A sum of squares for the transverse-field Ising model on a triangle with a tail

Each site has a spin ½ with Pauli matrices X, Y, Z, and a string is a product of these. Enclose the lowest eigenvalue E₀ of
  (a) H = −Z₁Z₂ − Z₁Z₃ − Z₂Z₃ − Z₃Z₄ − 2X₁ − 2X₂ − 2X₃ − 2X₄
  (b) H = 4Z₁Z₂ + 4Z₁Z₃ + 4Z₂Z₃ + 4Z₃Z₄ − X₁ − 4X₂ − 4X₃ − X₄

Bounds are rounded outwards (lower ones down, upper ones up). Unless stated otherwise, percentages come from the rounded numbers as printed.

(a) Giving each term its own lowest eigenvalue, E₀ ≥ −12. The aim is to write the energy as a constant plus squares A†A, whose means cannot be negative. H is unchanged by the site permutation (1 2). Average the ground state over the group that this generates, and write ≃ between operators that then have equal means. Then H ≃ −Z₁Z₂ − 2Z₁Z₃ − Z₃Z₄ − 4X₁ − 2X₃ − 2X₄. In A†A, two strings with real coefficients leave a cross term only if they commute, and a relative factor i reverses that. Take
  A₁ = 6 − Z₁Z₂ − 2Z₂Z₃ − 4X₂ − 2X₃
    A₁² = 61 − 12Z₁Z₂ − 24Z₂Z₃ − 48X₂ − 24X₃ + 4Z₁Z₃ + 4Z₁Z₂X₃ + 16X₂X₃ ≃ 61 − 12Z₁Z₂ − 20Z₁Z₃ − 48X₁ − 24X₃ + 4Z₁Z₂X₃ + 16X₁X₃
  A₂ = 1 − 2Z₃Z₄ + 2iZ₃Y₄
    A₂†A₂ = 9 − 4Z₃Z₄ − 8X₄
  A₃ = Z₁Z₂ + 4X₂ − 4X₃ − iZ₁Y₃
    A₃†A₃ = 34 − 8Z₁Z₂X₃ − 32X₂X₃ − 8Z₁Z₃ ≃ 34 − 8Z₁Z₂X₃ − 32X₁X₃ − 8Z₁Z₃
Let W = 2A₁² + 6A₂†A₂ + A₃†A₃, and compare it with the energy term by term:
operator | coefficient in W | in 24H
Z₁Z₂ | 2·(−12) = −24 | −24
Z₁Z₃ | 2·(−20) − 8 = −48 | −48
Z₃Z₄ | 6·(−4) = −24 | −24
X₁ | 2·(−48) = −96 | −96
X₃ | 2·(−24) = −48 | −48
X₄ | 6·(−8) = −48 | −48
Z₁Z₂X₃ | 2·4 − 8 = 0 | 0
X₁X₃ | 2·16 − 32 = 0 | 0
1 | 2·61 + 6·9 + 34 = 210 | 0
So 24H ≃ W − 210. As ⟨W⟩ ≥ 0, E₀ ≥ −35/4 = −8.75.

For an upper bound, start from the state with X₁ = X₂ = X₃ = X₄ = 1. With c = cos θ and s = sin θ, U = exp(iθG/2) has U†PU = cP + i·sPG if P anticommutes with G. Apply U in turn for
  G = Z₁Y₂, c₁ = 24/25, s₁ = 7/25
  G = Z₁Y₃, c₂ = 24/25, s₂ = 7/25
  G = Z₂Y₃, c₃ = 24/25, s₃ = 7/25
  G = Z₃Y₄, c₄ = 24/25, s₄ = 7/25
Only products of the fixed strings have nonzero means in the starting state, so ⟨Z₁Z₂⟩ = s₁ = 7/25, ⟨Z₁Z₃⟩ = s₂c₃ + s₁c₂s₃ = 5376/15625, ⟨Z₂Z₃⟩ = s₁s₂c₃ + c₂s₃ = 5376/15625, ⟨Z₃Z₄⟩ = s₄ = 7/25, ⟨X₁⟩ = c₁c₂ = 576/625, ⟨X₂⟩ = c₁c₃ = 576/625, ⟨X₃⟩ = c₂c₃c₄ − s₁s₂s₃c₄ = 337368/390625, ⟨X₄⟩ = c₄ = 24/25. This gives ⟨H⟩ = −7/25 − 5376/15625 − 5376/15625 − 7/25 − 2·(576/625) − 2·(576/625) − 2·(337368/390625) − 2·(24/25) ≤ −8.5818.

Hence −8.75 ≤ E₀ ≤ −8.5818, a gap of 2.0% of the trial energy's depth below the spectrum's mean (at 0). Numerically (uncertified) E₀ ≈ −8.5985, so the lower bound has 90% of the slack. Of the unrounded lower bound's slack in the ground state, in shares rounded to add up, the squares in turn hold 25%, 40%, 35%.

(b) Term by term, E₀ ≥ −26. Take
  A₁ = 5 + 4Z₃Z₄ − 3X₄ − 2iZ₁Y₃ − Z₁Z₄
    A₁†A₁ = 55 + 40Z₃Z₄ − 30X₄ − 10Z₁Z₄ − 16Z₁X₃Z₄ − 8Z₁Z₃
  A₂ = 10 + 9Z₁Z₃ + 12Z₂Z₃ − 3X₁ − 2X₃ + 4iY₁Z₂ − 10iY₂Z₃
    A₂†A₂ = 454 + 180Z₁Z₃ + 240Z₂Z₃ − 60X₁ − 40X₃ + 240Z₁Z₂ − 240X₂ + 12X₁X₃ + 40Y₂Y₃
  A₃ = 10 + 8Z₃Z₄ − 10X₃ + 2iY₂Z₃ + 3iZ₁Y₃ + Z₁Z₄
    A₃†A₃ = 278 + 160Z₃Z₄ − 200X₃ + 20Z₁Z₄ + 28Z₁X₃Z₄ + 76Z₁Z₃ − 40Y₂Y₃
Let W = 2A₁†A₁ + A₂†A₂ + A₃†A₃:
operator | in W | in 60H
Z₁Z₂ | 240 | 240
Z₁Z₃ | 2·(−8) + 180 + 76 = 240 | 240
Z₂Z₃ | 240 | 240
Z₃Z₄ | 2·40 + 160 = 240 | 240
X₁ | −60 | −60
X₂ | −240 | −240
X₃ | −40 − 200 = −240 | −240
X₄ | 2·(−30) = −60 | −60
Z₁Z₄ | 2·(−10) + 20 = 0 | 0
Z₁X₃Z₄ | 2·(−16) + 28 = −4 | 0
X₁X₃ | 12 | 0
Y₂Y₃ | 40 − 40 = 0 | 0
1 | 2·55 + 454 + 278 = 842 | 0
So 60H = W − 842 + 4Z₁X₃Z₄ − 12X₁X₃. As ⟨W⟩ ≥ 0 and no string's mean exceeds 1 in size, E₀ ≥ (−842 − 4 − 12)/60 = −143/10 = −14.3.

For an upper bound, start from the state with X₁ = X₂ = X₃ = X₄ = 1. Apply U in turn for
  G = Z₁Y₃, c₁ = 4/5, s₁ = −3/5
  G = Z₃Y₄, c₂ = 21/29, s₂ = −20/29
  G = Y₁Z₂, c₃ = 12/13, s₃ = −5/13
Then ⟨Z₁Z₂⟩ = c₁s₃ = −4/13, ⟨Z₁Z₃⟩ = s₁c₃ = −36/65, ⟨Z₂Z₃⟩ = 0, ⟨Z₃Z₄⟩ = s₂ = −20/29, ⟨X₁⟩ = c₁c₃ = 48/65, ⟨X₂⟩ = c₃ = 12/13, ⟨X₃⟩ = c₁c₂ = 84/145, ⟨X₄⟩ = c₂ = 21/29. This gives ⟨H⟩ = 4·(−4/13) + 4·(−36/65) + 4·(−20/29) − 48/65 − 4·(12/13) − 4·(84/145) − 21/29 = −889/65 ≤ −13.6769.

Hence −14.3 ≤ E₀ ≤ −13.6769, a gap of 4.6% of the trial energy's depth below the spectrum's mean (at 0). Numerically E₀ ≈ −13.9400, so the lower bound has 58% of the slack. The squares hold 15%, 11%, 27%, and the leftover terms 47%.